Josephson array with an opposing second harmonic on the simple orthorhombic lattice: moment bootstrap

On the infinite simple orthorhombic lattice, each site has a phase θ and an integer charge n = −i∂/∂θ. A site has 2 a-axis bonds, 2 b-axis bonds and 2 c-axis bonds. With θ_ij = θ_i − θ_j,
H = ½ Σ n_i² − 0.2 Σ_a-axis cos θ_ij + 0.1 Σ_a-axis cos 2θ_ij − 0.6 Σ_b-axis cos θ_ij + 0.3 Σ_b-axis cos 2θ_ij − 0.1 Σ_c-axis cos θ_ij + 0.05 Σ_c-axis cos 2θ_ij.
Bound the ground-state energy per site, e.

Bounds and proved ranges are rounded outwards (lower ends down, upper ends up). Gaps come from the rounded bounds.

A first lower bound is an uncertainty relation. Let C + iS = 0.2 Σ_a-axis exp i(θ − θ_j) + 0.6 Σ_b-axis exp i(θ − θ_j) + 0.1 Σ_c-axis exp i(θ − θ_j) around a site, so that C² + S² ≤ 3.24. For A = n − i(1/2)S, A†A ≥ 0 reads n² ≥ ½C − ¼S². Bounding each cos 2θ_ij by ±1, a site's energy is at least ½n² − ½C − 0.45 ≥ (1/8)C² − ¼C − 0.855, so e ≥ −0.98.

Trial states give the upper bounds −0.246 from a mean-field product with |⟨exp iθ⟩| = 0.73; −0.257 from a product of clusters of 4 sites.

The bootstrap works with the moments of a large periodic lattice's ground state, which stays a ground state when averaged over the space group, complex conjugation, the global phase and (θ, n) → (−θ, −n). Let 1 be a neighbour of site 0 across an a-axis bond, 2 be a neighbour across a b-axis bond and 3 be a neighbour across a c-axis bond, with a prime for another such neighbour, and average over the choices. Products are Weyl-ordered. Then
e = ½⟨n²⟩ − 0.2⟨cos(θ₀ − θ₁)⟩ − 0.6⟨cos(θ₀ − θ₂)⟩ − 0.1⟨cos(θ₀ − θ₃)⟩ + 0.1⟨cos(2θ₀ − 2θ₁)⟩ + 0.3⟨cos(2θ₀ − 2θ₂)⟩ + 0.05⟨cos(2θ₀ − 2θ₃)⟩.
Minimizing this under constraints that the ground state obeys gives a lower bound. For any operators O, the matrix ⟨O†O′⟩ is positive (positivity), and ⟨[H, O]⟩ = 0 (stationarity). As no O can lower the energy, the matrix G(O, O′) = ½⟨O†[H, O′] + O′†[H, O]⟩ is positive too (stability). For example,
⟨[H, n₀ exp i(θ₀ − θ₁)]⟩ = −0.1 + 0.1⟨cos(θ₀ − θ₁)⟩ − 0.1⟨cos(θ₁ − θ₁′)⟩ − 0.6⟨cos(θ₁ − θ₂)⟩ − 0.1⟨cos(θ₁ − θ₃)⟩ − ⟨n₀n₁ cos(θ₀ − θ₁)⟩ + ⟨n₀² cos(θ₀ − θ₁)⟩ + 0.1⟨cos(2θ₀ − 2θ₁)⟩ − 0.1⟨cos(3θ₀ − 3θ₁)⟩ + 0.1⟨cos(θ₀ + θ₁ − 2θ₁′)⟩ + 0.6⟨cos(θ₀ + θ₁ − 2θ₂)⟩ + 0.1⟨cos(θ₀ + θ₁ − 2θ₃)⟩ + 0.1⟨cos(2θ₀ − θ₁ − θ₁′)⟩ + 0.6⟨cos(2θ₀ − θ₁ − θ₂)⟩ + 0.1⟨cos(2θ₀ − θ₁ − θ₃)⟩ − 0.1⟨cos(3θ₀ − θ₁ − 2θ₁′)⟩ − 0.6⟨cos(3θ₀ − θ₁ − 2θ₂)⟩ − 0.1⟨cos(3θ₀ − θ₁ − 2θ₃)⟩ = 0
⟨[H, n₀ exp i(θ₀ − θ₂)]⟩ = −0.3 + 0.3⟨cos(θ₀ − θ₂)⟩ − 0.2⟨cos(θ₁ − θ₂)⟩ − 0.3⟨cos(θ₂ − θ₂′)⟩ − 0.1⟨cos(θ₂ − θ₃)⟩ − ⟨n₀n₂ cos(θ₀ − θ₂)⟩ + ⟨n₀² cos(θ₀ − θ₂)⟩ + 0.3⟨cos(2θ₀ − 2θ₂)⟩ − 0.3⟨cos(3θ₀ − 3θ₂)⟩ + 0.2⟨cos(θ₀ − 2θ₁ + θ₂)⟩ + 0.3⟨cos(θ₀ + θ₂ − 2θ₂′)⟩ + 0.1⟨cos(θ₀ + θ₂ − 2θ₃)⟩ + 0.2⟨cos(2θ₀ − θ₁ − θ₂)⟩ + 0.3⟨cos(2θ₀ − θ₂ − θ₂′)⟩ + 0.1⟨cos(2θ₀ − θ₂ − θ₃)⟩ − 0.2⟨cos(3θ₀ − 2θ₁ − θ₂)⟩ − 0.3⟨cos(3θ₀ − θ₂ − 2θ₂′)⟩ − 0.1⟨cos(3θ₀ − θ₂ − 2θ₃)⟩ = 0
G(n, n) = 0.2⟨cos(θ₀ − θ₁)⟩ + 0.6⟨cos(θ₀ − θ₂)⟩ + 0.1⟨cos(θ₀ − θ₃)⟩ − 0.4⟨cos(2θ₀ − 2θ₁)⟩ − 1.2⟨cos(2θ₀ − 2θ₂)⟩ − 0.2⟨cos(2θ₀ − 2θ₃)⟩
G(exp(iθ), exp(iθ)) = 1/2
G(n exp(iθ), n exp(iθ)) = 1/8 + (3/2)⟨n²⟩ + 0.2⟨cos(θ₀ − θ₁)⟩ + 0.6⟨cos(θ₀ − θ₂)⟩ + 0.1⟨cos(θ₀ − θ₃)⟩ − 0.4⟨cos(2θ₀ − 2θ₁)⟩ − 1.2⟨cos(2θ₀ − 2θ₂)⟩ − 0.2⟨cos(2θ₀ − 2θ₃)⟩
G(exp(iθ), n exp(iθ)) = 1/4 + ⟨n²⟩

The first rung is positivity for the operators 1, n₀, and n_j and exp ±iθ_0j for the 6 neighbours j of site 0. Later rungs add stationarity and stability, which grow with the moments in use, and these groups of operators (not counting any that the first rung has):
phases (50 operators): exp iθ, exp 2iθ within two steps
two-step (66 operators): exp iθ_ik for two-step paths ijk that contain site 0
doubles (12 operators): exp 2iθ_ij on bonds at site 0
kicks (38 operators): exp iθ_i times 1, n_i, n_j or exp iθ_ij on the same bonds
currents (24 operators): n_i exp ±iθ_ij there
Each dual certificate is checked in interval arithmetic. Its residual is controlled by a priori bounds from ⟨n²⟩ ≤ 2.8, which holds because e is at most the energy of n = 0.

Each row keeps the earlier constraints. Where there was a choice, the first column shows the gap that each candidate would leave, and the best was taken. Gaps to −0.257 are relative to the best trial state's gain over the state n = 0, which is 0.257.
gap if added | added | moments | largest matrix | e ≥ | gap | seconds (other candidates excluded)
– | first rung | 28 | 20 | −0.627 | 144% | 0.02
phases 144%, two-step 137%, doubles 36%, kicks 32%, currents 35%, stationarity 144%, stability 144% | kicks | 100 | 38 | −0.338 | 32% | 0.04
phases 27%, two-step 30%, doubles 32%, currents 31%, stationarity 28%, stability 30% | phases | 186 | 56 | −0.327 | 27% | 0.06
two-step 27%, doubles 27%, currents 27%, stationarity 25%, stability 26% | stationarity | 186 | 56 | −0.321 | 25% | 0.09
two-step 24%, doubles 25%, currents 25%, stability 25% | two-step | 336 | 86 | −0.319 | 24% | 0.2
doubles 24%, currents 23%, stability 24% | currents | 363 | 110 | −0.316 | 23% | 0.3
doubles 20%, stability 21% | doubles | 423 | 122 | −0.309 | 20% | 0.4
– | stability | 2328 | 122 | −0.299 | 16% | 15
The last rung has 142 stationarity equations. Its gap is 21% without doubles, 21% without currents, 20% without stability, 19% without two-step, 18% without stationarity and still 16% without kicks or without phases.

Some optimal moments of the first and last rungs follow. They are uncertified, and quantities at an optimum use their unrounded values. Extremizing a moment on the last rung, with the energy held below the best trial state's, proves a range for it. A dash marks a first-rung moment that isn't in e, or a range that wasn't calculated.
moment | first rung | last rung | proved range
⟨n²⟩ | 0.07 | 0.35 | 0.23 to 0.50
⟨cos(θ₀ − θ₁)⟩ | 0.36 | 0.53 | 0.18 to 0.62
⟨cos(θ₀ − θ₂)⟩ | 0.39 | 0.57 | 0.42 to 0.63
⟨cos(θ₀ − θ₃)⟩ | 0.354 | 0.516 | –
⟨n₀n₁⟩ | – | −0.041 | –
⟨cos(2θ₀ − 2θ₁)⟩ | −0.735 | 0.051 | –
At the last optimum, G(exp(iθ), n exp(iθ))² ≤ G(exp(iθ), exp(iθ)) G(n exp(iθ), n exp(iθ)) reads 0.598² ≤ 0.500 × 1.03. In all, −0.299 ≤ e ≤ −0.257. Fitted to the last rung's moments, the operator A ≈ n₀ − 0.19i Σ_a-axis sin θ_0j − 0.37i Σ_b-axis sin θ_0j − 0.13i Σ_c-axis sin θ_0j + 0.066i Σ_a-axis sin 2θ_0j + 0.16i Σ_b-axis sin 2θ_0j + 0.041i Σ_c-axis sin 2θ_0j has ⟨A†A⟩ = 0.0017 before rounding, against 0.35 for its first term alone, so its square is a nearly tight constraint.

With kicks, phases, stationarity, two-step and currents added, at other Josephson couplings:
factor | e ≥ | trial state's e | ⟨n²⟩
1/4 | −0.021 | −0.008 | 0.004 to 0.18
1/2 | −0.099 | −0.054 | 0.04 to 0.38
2 | −0.811 | −0.739 | 0.36 to 0.74
4 | −1.88 | −1.76 | 0.47 to 1.09